Bose–Bose mixture on the chain at filling 1/2 + 1/2

Each site of the infinite chain holds any number of bosons a and b, with n = n_a + n_b. A site has 2 neighbours.
H = −Σ_⟨ij⟩ K_ij + Σ u_i, with K_ij = a_i†a_j + b_i†b_j + h.c. and u = 2n_a(n_a − 1) + 4n_b(n_b − 1) + n_a n_b.
Bound e, the lowest energy per site at mean density ⟨n_a⟩ = 1/2 and ⟨n_b⟩ = 1/2.

Bounds and percentage ranges are rounded outwards (lower ends down, upper ends up). Gaps and other percentages come from the printed numbers.

Anderson's bound writes H as a sum of overlapping cluster Hamiltonians h, each at least its lowest level. Single bonds need no chemical potential here. Each h conserves N = Σ n, so small N can be diagonalized (levels at or near the minimum are rounded down, to certified floors). For the tail of large N, h is bounded by a sum of one-site floors, since ±K_ij ≤ n_i + n_j, and minimizing over the composition gives u ≥ 1.55n² − 2n_a − 4n_b. Of the coefficients of n_a and n_b, the lower is used for n.
A bond has h = −K₁₂ + ½(u₁ + u₂). On |a, b⟩, |ab, 0⟩ (symmetrized) it is [0, −2; −2, 1/2]. For N = 0…6 the lowest levels, with their (N_a, N_b), are 0, −1 (1, 0), −1.7656 (1, 1), −1.749 (2, 1), −1.07 (2, 2), 0.201 (3, 2), 2.42 (4, 2). For whole n the floor is 0.775n² − 3n ≥ 2.4n − 9.225 on each end, so h ≥ 2.4N − 18.45, which is at least −1.65 from N = 7 on. So e ≥ −1.7656 ≥ −1.766.

For the star of bonds around a site, let h be 0.57u + 0.31n_a + 0.12n_b at the centre, plus the mean of 0.43u + 0.43n_a + 0.23n_b − K over its 2 neighbours. For N = 0…6 the lowest levels, with their (N_a, N_b), are 0, −0.59 (0, 1), −0.9 (1, 1), −0.9111 (1, 2), −0.828 (2, 2), −0.443 (3, 2), 0.205 (3, 3), and none is below 1.069 from there to N = 10. For whole n the floor is 0.8835n² − 3.16n ≥ 1.3n − 5.4285 on the centre and 0.33325n² − 1.245n ≥ 1.3n − 4.848 on each of 2 tips, so h ≥ 1.3N − 15.1245, which is at least −0.8245 from N = 11 on. The stars add up to H with u replaced by u + 0.74n_a + 0.35n_b, so e ≥ −0.545 − 0.9111 ≥ −1.457.

Trial states bound e from above. The best Gutzwiller product of one-site states that was found has probabilities P(0), P(1), … ≈ 0.248, 0.523, 0.210, 0.018, 0.001, <0.001, … with |⟨a⟩| = 0.66 and |⟨b⟩| = 0.61. From its unrounded amplitudes, on-site energy 0.49 and hopping −1.611 give e ≤ −1.121. Products of clusters of 2 sites, holding 1/2 of the bonds, give −1.184. Matrix-product states of bond dimension 2, 4 and 8 give −1.223, −1.289 and −1.303.

In the table, a cluster's bonds first have equal weights within a class, each with its share of its ends. Then each u, n_a, n_b and bond gets its own weight. The chemical potential is optimized for every entry. Sectors up to the listed N are certified one by one, on symmetric states, which hold the lowest level by Perron–Frobenius. Gaps from the reweighted bounds to −1.303 are relative to T = 1.70, the size of the hopping energy in the matrix-product state.
clusters | sites | N ≤ | states in the largest sector | e ≥ (equal) | e ≥ (reweighted) | gap | seconds
bonds | 2 | 18 | 50 | −1.766 | −1.766 | 27% | 0.9
stars | 3 | 11 | 300 | −1.457 | −1.455 | 8.9% | 2
4 consecutive sites | 4 | 14 | 7200 | −1.452 | −1.424 | 7.1% | 11

Once averaged over the lattice's symmetries, a state has the same ⟨n⟩, ⟨u⟩ and ⟨K⟩ throughout each class, and reweighting exploits that. The optimum of the equally weighted 4 consecutive sites has these uncertified averages:
part | averages | its best share of the class's u or K
α: 2 sites of degree 1 | ⟨n⟩ = 1.00, ⟨u⟩ = 0.294 | 0.18
β: 2 sites of degree 2 | ⟨n⟩ = 1.00, ⟨u⟩ = 0.370 | 0.82
2 bonds α–β | ⟨K⟩ = 1.89 | 0.50
1 bond β–β | ⟨K⟩ = 1.61 | 0.50
After reweighting, ⟨u⟩ = 0.368 on sites and ⟨K⟩ = 1.79 on bonds. Leaving the weights of n, of u or of the bonds unoptimized gives −1.425, −1.434 or −1.447. With all weights free, also making equivalent sites agree on every P(n) up to n = 4 adds nothing visible. At the reweighted optimum (−1.424) the 4-site cluster has N = 4, and P(n) ≈ 0.235, 0.540, 0.214, 0.011, <0.001, … on a site of degree 2, against 0.238, 0.537, 0.212, 0.013, <0.001, … in the matrix-product state. Thus −1.424 ≤ e ≤ −1.303, and the Gutzwiller bound is too high by 10% to 18% of T.

With the hopping scaled by s, using reweighted stars:
s | e ≥ | Gutzwiller e ≤
1/4 | −0.204 | −0.082
1/2 | −0.586 | −0.376
3/4 | −1.010 | −0.731
5/4 | −1.913 | −1.534
3/2 | −2.380 | −1.964
2 | −3.331 | −2.858
As e is concave in s, the true hopping energy at s = 1 is at least (−3.331 + 1.303)/1 = −2.028 and at most (−1.303 + 0.204)/0.75 < −1.465.